Ground-state bootstrap of a double well coupled to a harmonic mode

On the whole of ℝ², with ħ = 1, H = ½(p_x² + p_y²) + V and
  V = 0.25(x² − 1)² − x + 0.25(y − x²/4)².
Bound the ground energy E₀ on both sides.

Bounds, including derived ones, are rounded outwards (lower ones down, upper ones up). Widths, growth factors and percentages come from the printed numbers, and keep two significant digits.

Expanded, V = 0.265625x⁴ − 0.125x²y − 0.5x² + 0.25y² − x + 0.25. The partial derivatives of V are
  V_x = 1.0625x³ − 0.25xy − x − 1
  V_y = −0.125x² + 0.5y
Stationarity, ⟨[H, O]⟩ = 0, gives
  O = xp_x: ⟨p_x²⟩ = (17⟨x⁴⟩ − 4⟨x²y⟩ − 16⟨x²⟩ − 16⟨x⟩)/16
  O = yp_y: ⟨p_y²⟩ = −0.125⟨x²y⟩ + 0.5⟨y²⟩
  O = p_x: (17⟨x³⟩ − 4⟨xy⟩ − 16⟨x⟩ − 16)/16 = 0
  O = p_y: −0.125⟨x²⟩ + 0.5⟨y⟩ = 0
So E₀ = ⟨ε⟩, with ε = 0.796875x⁴ − 0.3125x²y − x² + 0.5y² − 1.5x + 0.25.

Every state has ⟨O†O⟩ ≥ 0, and the ground state also has ⟨O†[H, O]⟩ ≥ 0, as O cannot lower its energy. For O = ∂_x + W, with a polynomial W, these are ⟨P⟩ ≥ 0 and ⟨N⟩ ≥ 0, where
  P = xV_x + W² − W_x, N = ½V_xx − 2WV_x + 0.5|∇W|², and likewise in the other variables.

From below:
  O = ∂_x − 1.1 + 0.21x − 0.11y + 0.68x²: P₁ = 1.5249x⁴ + 0.2856x³ − 0.3996x²y − 2.4519x² − 0.0462xy + 0.0121y² − 2.822x + 0.242y + 1
  O = ∂_y − 0.17 + 0.03x + 0.7y − 0.07x²: P₂ = 0.0049x⁴ − 0.0042x³ − 0.223x²y + 0.0247x² + 0.042xy + 0.99y² − 0.0102x − 0.238y − 0.6711
  ε − 0.493P₁ − 0.498P₂ − 0.022V_x − 0.002V_y = 0.0426591x⁴ − 0.1620842x³ − 0.0044432x²y + 0.1967361x² + 0.0073606xy + 0.0010147y² − 0.0816744x − 0.001782y + 0.1132078
This equals 0.101 + vᵀGv, where the positive pivots of G's Gaussian elimination show that it is a sum of squares:
  v = (y, x², x, 1), G = [0.0010147, −0.0022216, 0.0036803, −0.000891; −0.0022216, 0.0426591, −0.0810421, 0.021; 0.0036803, −0.0810421, 0.1547361, −0.0408372; −0.000891, 0.021, −0.0408372, 0.0122078], pivots ≈ 0.0010, 0.038, 4.5×10⁻⁴, 3.3×10⁻⁴
Hence E₀ ≥ 0.101.

Give weight 1 to x and weight 2 to y and each momentum. Both conditions, for all O up to a total weight, and stationarity, for products of two such O, form a semidefinite program in the moments. Its least and greatest ⟨H⟩ bound E₀, and its duals are checked exactly. The width between the bounds is relative to the zero-point energy, E₀ − min V ≈ 1.30.

constraints | free moments | lower | upper | width | seconds
⟨V⟩ with position moments only | 8 | −1.1823 | none | — | 0.01
weight 2, without ⟨O†[H, O]⟩ ≥ 0 | 6 | 0.103 | none | — | 0.01
weight 2 (6 operators) | 7 | 0.103 | 0.77 | 0.51 | 0.02
weight 3 (10 operators) | 15 | 0.1158 | 0.135 | 0.015 | 0.04
weight 4 (20 operators) | 24 | 0.1194441 | 0.119460 | 1.2×10⁻⁵ | 0.1
weight 5 (30 operators) | 42 | 0.11944790 | 0.11944794 | 3.1×10⁻⁸ | 0.3

Trial states give E₀ ≤ 0.1250 (Hartree product) and E₀ ≤ 0.11944791 (44 oscillator states a variable). The bootstrap's upper bound passes the first at weight 4.

With constraints left out at weight 4, each bound's distance from the opposite end of the best interval, [0.11944790, 0.11944791], grows by the factor in brackets:

restriction | lower | upper
no product of two momenta | 0.11933 (×31) | 0.119477 (×2.4)
no O above weight 2 mixes variables | 0.11908 (×97) | 0.1218 (×190)
⟨O†[H, O]⟩ ≥ 0 only to weight 3, stationarity kept | 0.1164 (×800) | 0.1254 (×490)
⟨O†O⟩ only to weight 3 | 0.11925 (×52) | 0.11978 (×27)
no O of weight 4 acts on x | 0.1158 (×960) | 0.133 (×1100)

The same constraints bound other means. The further columns are uncertified.

mean of | certified at weight 4 | a loose optimum at weight 2, without ⟨O†[H, O]⟩ ≥ 0 | Hartree product state
x | [1.02559, 1.02568] | 1.00 | 1.02
y | [0.34433, 0.34436] | 0.33 | 0.34
x² | [1.37734, 1.37744] | 1.32 | 1.37
y² | [0.84002, 0.84004] | 0.83 | 0.82
xy | [0.39822, 0.39826] | 0.38 | 0.35
x⁴ | [3.18875, 3.18904] | 3.05 | 3.16
p_x² | [0.84442, 0.84454] | 0.78 | 0.84

The covariance of x and y is in [0.04501, 0.04512], so they are correlated. A Gaussian with variances 0.28 and 0.71, centred at (1, 0.34), gives E₀ ≤ 0.1589, above the best upper bound by 3.0% of the zero-point energy. The harmonic approximation min V + ½Σω, with min V ≈ −1.182 and ω ≈ 0.69, 2.12, gives 0.223, which is provably too high.